Three to six bosons with springs and a Coulomb force in two dimensions: energy bounds

N bosons move in the two-dimensional continuum at zero total momentum, with H = Σpᵢ²/2m + Σv(rᵢⱼ) and
v(r) = r² + 3/r.
Units are ħ = m = 1. Bound the ground-state energy E for N = 3 to 6.

Bounds are rounded outwards (lower ones down, upper ones up), with pair levels rounded down, and ⟨h⟩ and its terms up. Percentages come from the printed numbers, and those after ≤ are rounded up.

Pair bounds. E is at least the number of pairs times the lowest level of h = −a∇² + v. Dropping each pair's overall motion gives a = 1/(N − 1); the Hall–Post identity Σ(pᵢ − pⱼ)² = NΣpᵢ² − (Σpᵢ)² drops nothing and gives a = 2/N. From above, exp(−Σrᵢⱼ²/2Ns) gives each pair ⟨h⟩ = a/2s + 2 s + 3 √(π/2)/√s. Percentages are gaps to the best upper bound, relative to the last trial state's ⟨T⟩, which is in the table of moments.

N = 3. With a = 0.5, E ≥ 3 × 5.126 = 15.378 (52%); with a ≈ 0.6667, E ≥ 3 × 5.304 = 15.912 (24%, 0.01 s). At s = 1.07, E ≤ 3 × (0.3116 + 5.7749) = 18.2595; a function of Σrᵢⱼ² reaches 17.2908.

N = 4. With a ≈ 0.3333, E ≥ 6 × 4.913 = 29.478 (90%); with a = 0.5, E ≥ 6 × 5.126 = 30.756 (51%, 0.01 s). At s = 1.04, E ≤ 6 × (0.2404 + 5.7670) = 36.0444; a function of Σrᵢⱼ² reaches 34.6809.

N = 5. With a = 0.25, E ≥ 10 × 4.784 = 47.840 (124%); with a = 0.4, E ≥ 10 × 5.004 = 50.040 (78%, 0.01 s). At s = 1.03, E ≤ 10 × (0.1942 + 5.7648) = 59.5900; a function of Σrᵢⱼ² reaches 57.8086.

N = 6. With a = 0.2, E ≥ 15 × 4.695 = 70.425 (175%); with a ≈ 0.3333, E ≥ 15 × 4.913 = 73.695 (119%, 0.02 s). At s = 1.02, E ≤ 15 × (0.1634 + 5.7629) = 88.8945; a function of Σrᵢⱼ² reaches 86.6913.

Upper bounds from sums of K Gaussians exp(−Σcᵢⱼrᵢⱼ²), symmetrized as needed:
system | K | E ≤ | gap to the best lower bound | time
N = 3 | 1 | 18.260 | 123% | 0.01 s
N = 3 | 4 | 16.395 | 25% | 0.09 s
N = 3 | 12 | 16.379 | 24% | 0.6 s
N = 3 | 32 | 16.379 | 24% | 2.1 s
N = 4 | 1 | 36.044 | 163% | 0.02 s
N = 4 | 4 | 32.620 | 57% | 0.5 s
N = 4 | 10 | 32.413 | 51% | 1.8 s
N = 4 | 24 | 32.402 | 51% | 8.3 s
N = 5 | 1 | 59.590 | 202% | 0.02 s
N = 5 | 2 | 55.565 | 117% | 0.4 s
N = 5 | 6 | 53.910 | 82% | 4.9 s
N = 5 | 14 | 53.730 | 78% | 32 s
N = 6 | 1 | 88.894 | 259% | 0.2 s
N = 6 | 2 | 83.416 | 166% | 6.0 s
N = 6 | 4 | 81.289 | 129% | 35 s
N = 6 | 7 | 80.691 | 119% | 104 s
Temple's inequality is not used, as it needs ⟨H²⟩, which for this potential and these states diverges.

Uncertified moments, in h's lowest level / in the last trial state:
N | ⟨T⟩ | rms r | R: probability of r < R
3 | 1.971 / 1.910 | 1.410 / 1.425 | 0.74: 0.099 / 0.125; 1.3: 0.494 / 0.501; 2.1: 0.942 / 0.924
4 | 3.463 / 3.251 | 1.379 / 1.407 | 0.76: 0.101 / 0.150; 1.3: 0.511 / 0.519; 2.1: 0.958 / 0.926
5 | 5.213 / 4.738 | 1.357 / 1.396 | 0.77: 0.100 / 0.167; 1.3: 0.524 / 0.531; 2: 0.949 / 0.899
6 | 7.186 / 5.869 | 1.341 / 1.387 | 0.78: 0.100 / 0.188; 1.3: 0.535 / 0.543; 2: 0.959 / 0.898
Dividing ⟨h⟩'s excess by h's even-parity gap bounds the chance that a pair is outside that level: (5.4597 − 5.304)/1.667 ≤ 9.4% for N = 3, (5.4004 − 5.126)/1.313 ≤ 21% for N = 4, (5.3730 − 5.004)/1.085 ≤ 35% for N = 5 and (5.3794 − 4.913)/0.925 ≤ 51% for N = 6.

Results. For N = 3, 15.912 ≤ E ≤ 16.379. For N = 4, 30.756 ≤ E ≤ 32.402. For N = 5, 50.040 ≤ E ≤ 53.730. For N = 6, 73.695 ≤ E ≤ 80.691.